Certifying the spin gap of the dication of o-divinylbenzene in the Hubbard model

The neutral parent is C₁₀H₁₀, with the SMILES C=Cc1ccccc1C=C. Its 10 carbons, numbered in that order, have one π orbital each, and the 10 bonds are 1–2–…–10 and 3–8. The Hamiltonian is H = −t Σ hᵢⱼ + U Σ nᵢ↑nᵢ↓, where hᵢⱼ = Σσ (c†ᵢσ cⱼσ + h.c.) hops along a bond. Here t = 1 and U = 2, so energies are in units of t.

For eight π electrons in this finite lattice model, E(S) is the lowest energy with total spin S. Which spin lies lowest, and by how much?

Bounds are rounded outwards (lower ones down, upper ones up). Gaps and ratios come from the rounded numbers.

The Hückel levels are ±2.247, ±1.414 (twice), ±0.802 and ±0.555, so eight free electrons close a shell below a gap of 0.247. Atom by atom, the frontier orbitals are (0.33, 0.27, −0.12, −0.48, −0.27, 0.27, 0.48, 0.12, −0.27, −0.33) at −0.802 and (0.48, 0.27, −0.33, −0.12, 0.27, 0.27, −0.12, −0.33, 0.27, 0.48) at −0.555. The table has the first four of the five possible spins.

S | multiplets | free electrons | E(S) ≤ (Lanczos vector)
0 | 13,860 | −11.75 | −9.107
1 | 20,790 | −11.51 | −9.046
2 | 8,250 | −9.54 | −7.665
3 | 1,155 | −7.32 | −6.217

The trial states suggest Δ = E(1) − E(0) ≈ 0.061, but a positive lower bound on Δ needs a lower bound on E(1) above −9.107. We minimize ⟨H⟩ over moments for which ⟨A†B⟩ is a positive semidefinite matrix, and verify the dual solution in interval arithmetic. The sector enters as ⟨A†Z⟩ = 0 for Z = Σnᵢ − 8 and the total Sᶻ − S and S⁺, which annihilate a multiplet's top state. Moments are averaged over the symmetry (1↔10, 2↔9, 3↔8, 4↔7, 5↔6). Rung 0 draws A and B from 1, cᵢσ, nᵢ, nᵢ↑nᵢ↓, cᵢ↑cᵢ↓ and the spins Sᵢ, and each later rung adds a family, all together with adjoints, spin-rotated images and i ↔ j.

rung | added | moments | seconds | E(0) ≥ | E(1) ≥ | Δ ≥ | Δ ≤
0 | – | 180 and 325 | 0.3 | −11.755 | −11.508 | −2.401 | 2.709
1 | nᵢ↓cᵢ↑ on the 10 atoms | 250 and 465 | 0.5 | −9.806 | −9.496 | −0.389 | 0.760
2 | Sᶻᵢcⱼ↑ + S⁻ᵢcⱼ↓ on the 10 bonds | 498 and 979 | 2.0 | −9.377 | −9.210 | −0.103 | 0.331
3 | Sᶻᵢcₖ↑ + S⁻ᵢcₖ↓ on the 12 pairs i, k two bonds apart | 982 and 2061 | 12 | −9.314 | −9.171 | −0.064 | 0.268
4 | c†ᵢσ cⱼσ′ and cᵢσ cⱼσ′ on the 10 bonds | 1229 and 2708 | 21 | −9.310 | −9.166 | −0.059 | 0.264
5 | nᵢcⱼ↑ on the 10 bonds | 1741 and 3765 | 56 | −9.288 | −9.127 | −0.020 | 0.242

No rung proves Δ > 0: the last leaves 0.081 between the bounds on E(1), which is 1.3 times the expected gap. The differences of each rung's two lower bounds, 0.310, 0.167, 0.143, 0.144 and 0.161 from rung 1 on, are only estimates. At rung 3, a rotation-invariant mixture with only ⟨S²⟩ ≥ 2 has 982 moments and gives E(1) ≥ −9.317, a loss of 0.146. Keeping Sᶻ = 1 but dropping the condition on S⁺ gives −9.172, a loss of 0.001.

Some uncertified moments at rung 5, beside the symmetry-averaged trial states', are:

moment | S = 0, optimum | S = 0, trial | S = 1, optimum | S = 1, trial
⟨Sᶻ₁⟩ | 0.000 | 0.000 | 0.211 | 0.215
⟨Sᶻ₂⟩ | 0.000 | 0.000 | 0.030 | 0.019
⟨Sᶻ₃⟩ | 0.000 | 0.000 | 0.058 | 0.061
⟨Sᶻ₄⟩ | 0.000 | 0.000 | 0.134 | 0.143
⟨Sᶻ₅⟩ | 0.000 | 0.000 | 0.066 | 0.062
⟨h₁₂⟩ | 1.300 | 1.277 | 1.283 | 1.308
⟨h₂₃⟩ | 1.084 | 1.109 | 1.059 | 1.058
⟨h₃₄⟩ | 1.030 | 1.064 | 0.992 | 0.981
⟨h₃₈⟩ | 0.765 | 0.625 | 0.875 | 0.881
⟨h₄₅⟩ | 1.203 | 1.344 | 1.096 | 1.090
⟨h₅₆⟩ | 1.086 | 0.950 | 1.212 | 1.237
electrons per orbital at −1.414 | 1.917 | 1.929 | 1.917 | 1.937
electrons per orbital at −0.802 | 1.462 | 1.805 | 1.016 | 0.990
electrons per orbital at −0.555 | 0.556 | 0.170 | 0.970 | 0.979
electrons per orbital at 0.555 | 0.053 | 0.051 | 0.073 | 0.052

For other values of U the first rungs give these lower bounds on Δ.

U | E(0) ≤ | E(1) ≤ | difference | rung 1 | rung 2 | rung 3
1 | −10.274 | −10.144 | 0.130 | −0.014 | 0.076 | 0.089
4 | −7.508 | −7.524 | −0.016 | −1.061 | −0.396 | −0.320
8 | −5.974 | −6.044 | −0.070 | −1.756 | −0.674 | −0.562
16 | −4.969 | −5.049 | −0.080 | −2.171 | −0.829 | −0.690